Intermediate Hamiltonians for a sum of two powers

In the continuum in three dimensions, H = −∇² + V(r) (ħ = 1, mass ½), with V(r) = r⁴ + 0.2√r. Bound the lowest level E with ℓ = 0 and with ℓ = 1, by splitting off a solvable harmonic Hamiltonian H₀ and projecting the rest on N functions. Errors, in brackets, are relative to the kinetic energy.

Bounds are rounded outwards (lower ones down, upper ones up). Errors come from the printed numbers.

Write H = H₀ + W with W > 0. By Cauchy–Schwarz, W ≥ Σ|i⟩(B⁻¹)ᵢⱼ⟨j| for any N functions, where Bᵢⱼ = ⟨i|1/W|j⟩. Bazley takes H₀'s lowest eigenstates, so the levels are bounded below by those of an N×N matrix, but capped at the first level of H₀ that is left out. Ritz's upper bound uses ⟨i|W|j⟩ in place of B⁻¹. Integrals and eigenvalues are enclosed in interval arithmetic, and errors are measured from the middle of a validated node count's interval. The tables give that matrix's lowest eigenvalue, the cap, and the resulting bounds.

For ℓ = 0, 3.9834245 < E < 3.9834246, with a kinetic energy near 2.55, and the next level is between 11.84761 and 11.84762, with a kinetic energy near 7.78. The base potential 2.25r² − 1.1 leaves W = 1.1 + 0.2√r − 2.25r² + r⁴. H₀'s levels begin 3.4, 9.4 and 15.4, and its first two reduced radial functions are r e^(−3r²/4) and (1 − r²)r e^(−3r²/4). In the first, ⟨1/W⟩ ≈ 5.98273, whose inverse 0.167148 replaces ⟨W⟩ ≈ 0.704083. For N = 2, with normalized functions, B ≈ [[5.982734, −0.08338827], [−0.08338827, 1.097567]] and B⁻¹ ≈ [[0.167325, 0.0127126], [0.0127126, 0.912072]].
N | matrix's lowest | cap | lower | Ritz | lower, next level
1 | 3.567 | 9.4 | 3.56 (17%) | 4.11 (5.0%) | 9.40 (31%)
2 | 3.567 | 15.4 | 3.56 (17%) | 4.018 (1.4%) | 10.31 (20%)
3 | 3.9317 | 21.4 | 3.931 (2.1%) | 3.997 (0.53%) | 11.31 (6.9%)
4 | 3.98104 | 27.4 | 3.9810 (0.095%) | 3.98431 (0.035%) | 11.42 (5.5%)
6 | 3.982867 | 39.4 | 3.98286 (0.022%) | 3.983524 (0.0039%) | 11.8429 (0.061%)

Lowering the base to 2.25r² − 10 makes W more nearly constant, but lowers the caps. In its lowest state, ⟨1/W⟩ ≈ 0.1054308, whose inverse 9.48489 replaces ⟨W⟩ ≈ 9.60408. For N = 2, with normalized functions, B ≈ [[0.1054308, 0.005507464], [0.005507464, 0.08505319]] and B⁻¹ ≈ [[9.51709, −0.616262], [−0.616262, 11.7973]].
N | matrix's lowest | cap | lower | Ritz | lower, next level
1 | 3.98489 | 0.5 | 0.50 (137%) | 4.11 (5.0%) | 0.5 (146%)
2 | 3.9715 | 6.5 | 3.971 (0.49%) | 4.018 (1.4%) | 6.50 (69%)
3 | 3.97762 | 12.5 | 3.9776 (0.23%) | 3.997 (0.53%) | 11.820 (0.35%)
4 | 3.983045 | 18.5 | 3.98304 (0.015%) | 3.98431 (0.035%) | 11.820 (0.35%)
6 | 3.983319 | 30.5 | 3.98331 (0.0045%) | 3.983524 (0.0039%) | 11.8460 (0.021%)
The cap sets the lower bound on E at N = 1.
The lowered base gives the better lower bound on E at N = 2, 3, 4 and 6.

For ℓ = 1, 7.316169 < E < 7.316170, with a kinetic energy near 4.76, and the next level is between 16.25094 and 16.25095, with a kinetic energy near 10.7. With the base 2.25r² − 1.1, H₀'s levels begin 6.4, 12.4 and 18.4, and its first two reduced radial functions are r²e^(−3r²/4) and (1 − 3r²/5)r²e^(−3r²/4). In the first, ⟨1/W⟩ ≈ 6.05082, whose inverse 0.165267 replaces ⟨W⟩ ≈ 1.45754. For N = 2, with normalized functions, B ≈ [[6.050820, 3.068120], [3.068120, 2.243862]] and B⁻¹ ≈ [[0.538892, −0.736848], [−0.736848, 1.45318]].
N | matrix's lowest | cap | lower | Ritz | lower, next level
1 | 6.565 | 12.4 | 6.56 (16%) | 7.86 (11%) | 12.4 (36%)
2 | 6.861 | 18.4 | 6.86 (9.6%) | 7.340 (0.50%) | 13.9 (22%)
3 | 7.155 | 24.4 | 7.15 (3.5%) | 7.340 (0.50%) | 15.68 (5.3%)
4 | 7.3055 | 30.4 | 7.305 (0.23%) | 7.3216 (0.11%) | 15.72 (5.0%)
6 | 7.31482 | 42.4 | 7.3148 (0.029%) | 7.31628 (0.0023%) | 16.221 (0.28%)

Lowering the base to 2.25r² − 10 makes W more nearly constant, but lowers the caps. In its lowest state, ⟨1/W⟩ ≈ 0.100934, whose inverse 9.90746 replaces ⟨W⟩ ≈ 10.3575. For N = 2, with normalized functions, B ≈ [[0.100934, 0.0143100], [0.0143100, 0.0751359]] and B⁻¹ ≈ [[10.1824, −1.93929], [−1.93929, 13.6786]].
N | matrix's lowest | cap | lower | Ritz | lower, next level
1 | 7.4075 | 3.5 | 3.50 (80%) | 7.86 (11%) | 3.5 (119%)
2 | 7.3016 | 9.5 | 7.301 (0.32%) | 7.340 (0.50%) | 9.5 (63%)
3 | 7.30295 | 15.5 | 7.302 (0.30%) | 7.340 (0.50%) | 15.50 (7.0%)
4 | 7.31362 | 21.5 | 7.3136 (0.054%) | 7.3216 (0.11%) | 16.223 (0.26%)
6 | 7.315995 | 33.5 | 7.31599 (0.0038%) | 7.31628 (0.0023%) | 16.2436 (0.069%)
The cap sets the lower bound on E at N = 1.
The lowered base gives the better lower bound on E at N = 2, 3, 4 and 6.